Handy–Bessis bounds for the potential 5/r − 3r + r² (three dimensions, ℓ = 1)

A particle in three dimensions has H = ½p² + V(r), with V = 5/r − 3r + r² and ħ = m = 1. Its angular momentum is ℓ = 1. Bound the lowest level of this sector, E₀.

Bounds, including derived ones, are rounded outwards (lower ones down, upper ones up). Widths and widening factors come from the printed numbers, and keep two significant digits.

The reduced radial function u obeys −0.5u″ + Uu = Eu, with U = r⁻² + 5r⁻¹ − 3r + r², and vanishes at the origin like r². The lowest state has no node, so μₜ = ∫rᵗ Gu dr, with G = r², are the moments of a positive measure. For a test function Gh, (H − E)Gh = GR with
  R = −0.5h″ − 2r⁻¹h′ + (r² − 3r + 5r⁻¹ − E)h.
At E = E₀, ∫GRu dr = 0. Taking h = rᵗ gives
  μₜ₊₂ − 3μₜ₊₁ − Eμₜ + 5μₜ₋₁ − 0.5t(t + 3)μₜ₋₂ = 0
With μ₀ = 1, in terms of E, μ₁ and μ₋₁,
  μ₂ = E + 3μ₁ − 5μ₋₁
  μ₃ = −5 + 3E + 9μ₁ + Eμ₁ − 13μ₋₁
  μ₄ = −10 + 9E + E² + 22μ₁ + 6Eμ₁ − 39μ₋₁ − 5Eμ₋₁
  μ₅ = −30 + 17E + 6E² + 60μ₁ + 27Eμ₁ + E²μ₁ − 92μ₋₁ − 28Eμ₋₁

Their Hankel matrix must be positive, also when weighted by r⁻¹. For instance,
  μ₂ − μ₁² = E + 3μ₁ − 5μ₋₁ − μ₁² ≥ 0
  μ₁μ₃ − μ₂² = −E² − 5μ₁ − 3Eμ₁ + 10Eμ₋₁ + Eμ₁² + 17μ₁μ₋₁ − 25μ₋₁² ≥ 0
Where that fails, some h has R > 0, which the integral above forbids at E₀. At E = 1,
  h = r² − 8r + 17
  h′ = 2r − 8
  h″ = 2
  R = r⁴ − 11r³ + 40r² − 38r − 62 + 101r⁻¹
R is positive for r > 0, with minimum 0.21 at r ≈ 2.20. As h > 0 too, the local energy E + R/h exceeds E, and E₀ > 1 (Barta).
At E = 2.1,
  h = r⁴ − 13r³ + 60r² − 111r + 60.6
  h′ = 4r³ − 39r² + 120r − 111
  h″ = 12r² − 78r + 120
  R = r⁶ − 16r⁵ + 96.9r⁴ − 258.7r³ + 188.6r² + 468.3r − 982.26 + 525r⁻¹
R is positive for r > 0, with minimum 0.039 at r ≈ 3.01. Here h changes sign at r ≈ 0.915 and 3.58. Kept only where h < 0, so that hR < 0, the test function is a trial state of energy below E, so E₀ < 2.1.
The table has the best bounds found as more moments are used, each with an exactly checked h. Diagonalization guides the search for E. The interval's width is relative to the first excitation energy in this sector, E₁ − E₀ ≈ 1.90.

moments up to | matrix size | E₀ | width | seconds
r² | 2 | ≥ 0.49 | — | 0.02
r⁴ | 3 | ≥ 1.17 | — | 0.03
r⁶ | 4 | [1.24, 1.99] | 0.39 | 0.04
r⁸ | 5 | [1.56, 1.99] | 0.23 | 0.05
r¹⁰ | 6 | [1.59, 1.693] | 0.054 | 0.05
r¹² | 7 | [1.633, 1.662] | 0.015 | 0.07
r¹⁴ | 8 | [1.6472, 1.6532] | 0.0032 | 0.08
r¹⁶ | 9 | [1.6478, 1.64953] | 9.1×10⁻⁴ | 0.09
r²⁰ | 11 | [1.64912, 1.649232] | 5.9×10⁻⁵ | 0.1
r²⁴ | 13 | [1.6491876, 1.6491914] | 2.0×10⁻⁶ | 0.2
r²⁸ | 15 | [1.64918848, 1.64918870] | 1.2×10⁻⁷ | 0.3

With moments up to r¹⁰: leaving out the matrix weighted by r⁻¹ widens the interval to [−0.33, 14.43], by a factor of 140. Any positive factor may multiply both the measure and the test function, which changes the recursion. With moments up to r¹⁰, and factors scaled to the diagonalized state's size:

factor | E₀ | width
exp(−0.5r) | [1.608, 1.671] | 0.033
exp(−r) | [1.633, 1.698] | 0.034
exp(−3r) | [1.638, 1.71] | 0.038
exp(−0.1r²) | [1.628, 1.658] | 0.016
exp(−0.2r²) | [1.6461, 1.659] | 0.0068
exp(−0.6r²) | [1.64900, 1.64934] | 1.8×10⁻⁴

With the factor exp(−0.6r²),
  R = −0.5h″ + (1.2r − 2r⁻¹)h′ + (0.28r² − 3r + 3 + 5r⁻¹ − E)h
  0.28μₜ₊₂ − 3μₜ₊₁ + [0.6(2t + 5) − E]μₜ + 5μₜ₋₁ − 0.5t(t + 3)μₜ₋₂ = 0
At E = 1.6484,
  h = r⁶ − 3r⁵ + 12r⁴ − 8.5r³ + 18.4r² + 1.7r + 3.68
  h′ = 6r⁵ − 15r⁴ + 48r³ − 25.5r² + 36.8r + 1.7
  h″ = 30r⁴ − 60r³ + 144r² − 51r + 36.8
  R = 0.28r⁸ − 3.84r⁷ + 20.9116r⁶ − 55.4348r⁵ + 62.4712r⁴ + 23.1874r³ − 145.54016r² + 161.79772r − 78.526112 + 15r⁻¹
R is positive for r > 0, with minimum 0.022 at r ≈ 2.14. Also h > 0, so E₀ > 1.6484.
At E = 1.67,
  h = r⁶ − 15r⁵ + 60r⁴ − 140r³ + 158r² − 110r + 27
  h′ = 6r⁵ − 75r⁴ + 240r³ − 420r² + 316r − 110
  h″ = 30r⁴ − 300r³ + 720r² − 840r + 316
  R = 0.28r⁸ − 7.2r⁷ + 70.33r⁶ − 324.15r⁵ + 730.04r⁴ − 595r³ − 613.1r² + 1690.7r − 1304.09 + 355r⁻¹
R is positive for r > 0, with minimum 0.36 at r ≈ 1.63. Here h changes sign at r ≈ 0.419 and 10.4, so E₀ < 1.67.

moments up to | E₀ with this factor | width | seconds
r² | ≥ −4.15 | — | 0.03
r⁴ | [−0.82, 3.65] | 2.4 | 0.04
r⁶ | [1.36, 1.87] | 0.27 | 0.05
r⁸ | [1.64896, 1.662] | 0.0069 | 0.06
r¹⁰ | [1.64900, 1.64934] | 1.8×10⁻⁴ | 0.06
r¹² | [1.649180, 1.6491895] | 5.0×10⁻⁶ | 0.07
r¹⁴ | [1.64918854, 1.64918879] | 1.3×10⁻⁷ | 0.09

Together, these bounds put E₀ in [1.64918854, 1.64918870]. E₀ is concave in the coefficient of r in V, with slope ⟨r⟩. The same method gives E₀ ≥ 1.424133 at −3.1 and E₀ ≥ 1.8714952 at −2.9. The chords to E₀ ≤ 1.64918870 at −3 put ⟨r⟩ in [2.223, 2.251], and diagonalization gives 2.237.

Let E* be the lowest level for ℓ = 2. With test functions r³ exp(−0.6r²) h,
  R = −0.5h″ + (1.2r − 3r⁻¹)h′ + (0.28r² − 3r + 4.2 + 5r⁻¹ − E)h
  0.28μₜ₊₂ − 3μₜ₊₁ + [0.6(2t + 7) − E]μₜ + 5μₜ₋₁ − 0.5t(t + 5)μₜ₋₂ = 0
  μ₂ = (−105 + 25E + 75μ₁ − 125μ₋₁)/7
  μ₃ = (−8750 + 1875E + 4680μ₁ + 175Eμ₁ − 8850μ₋₁)/49
  μ₄ = (−526400 + 93375E + 4375E² + 258250μ₁ + 26250Eμ₁ − 519375μ₋₁ − 21875Eμ₋₁)/343
At E = 2,
  h = r⁴ − 6r³ + 17r² − 21r + 11
  h′ = 4r³ − 18r² + 34r − 21
  h″ = 12r² − 36r + 34
  R = 0.28r⁶ − 4.68r⁵ + 29.76r⁴ − 86.68r³ + 96.28r² + 52.6r − 199.8 + 118r⁻¹
R is positive for r > 0, with minimum 0.10 at r ≈ 2.52. Also h > 0, so E* > 2.
At E = 2.106,
  h = r⁶ − 16r⁵ + 74r⁴ − 203r³ + 273r² − 228r + 63.2
  h′ = 6r⁵ − 80r⁴ + 296r³ − 609r² + 546r − 228
  h″ = 30r⁴ − 320r³ + 888r² − 1218r + 546
  R = 0.28r⁸ − 7.48r⁷ + 78.014r⁶ − 403.344r⁵ + 1082.596r⁴ − 1268.722r³ − 418.442r² + 2860.368r − 2918.6592 + 1000r⁻¹
R is positive for r > 0, with minimum 0.093 at r ≈ 1.89. Here h changes sign at r ≈ 0.452 and 10.6, so E* < 2.106.
Moments up to r¹⁴ put E* in [2.09952510, 2.09952519], and E* − E₀ in [0.45033640, 0.45033665].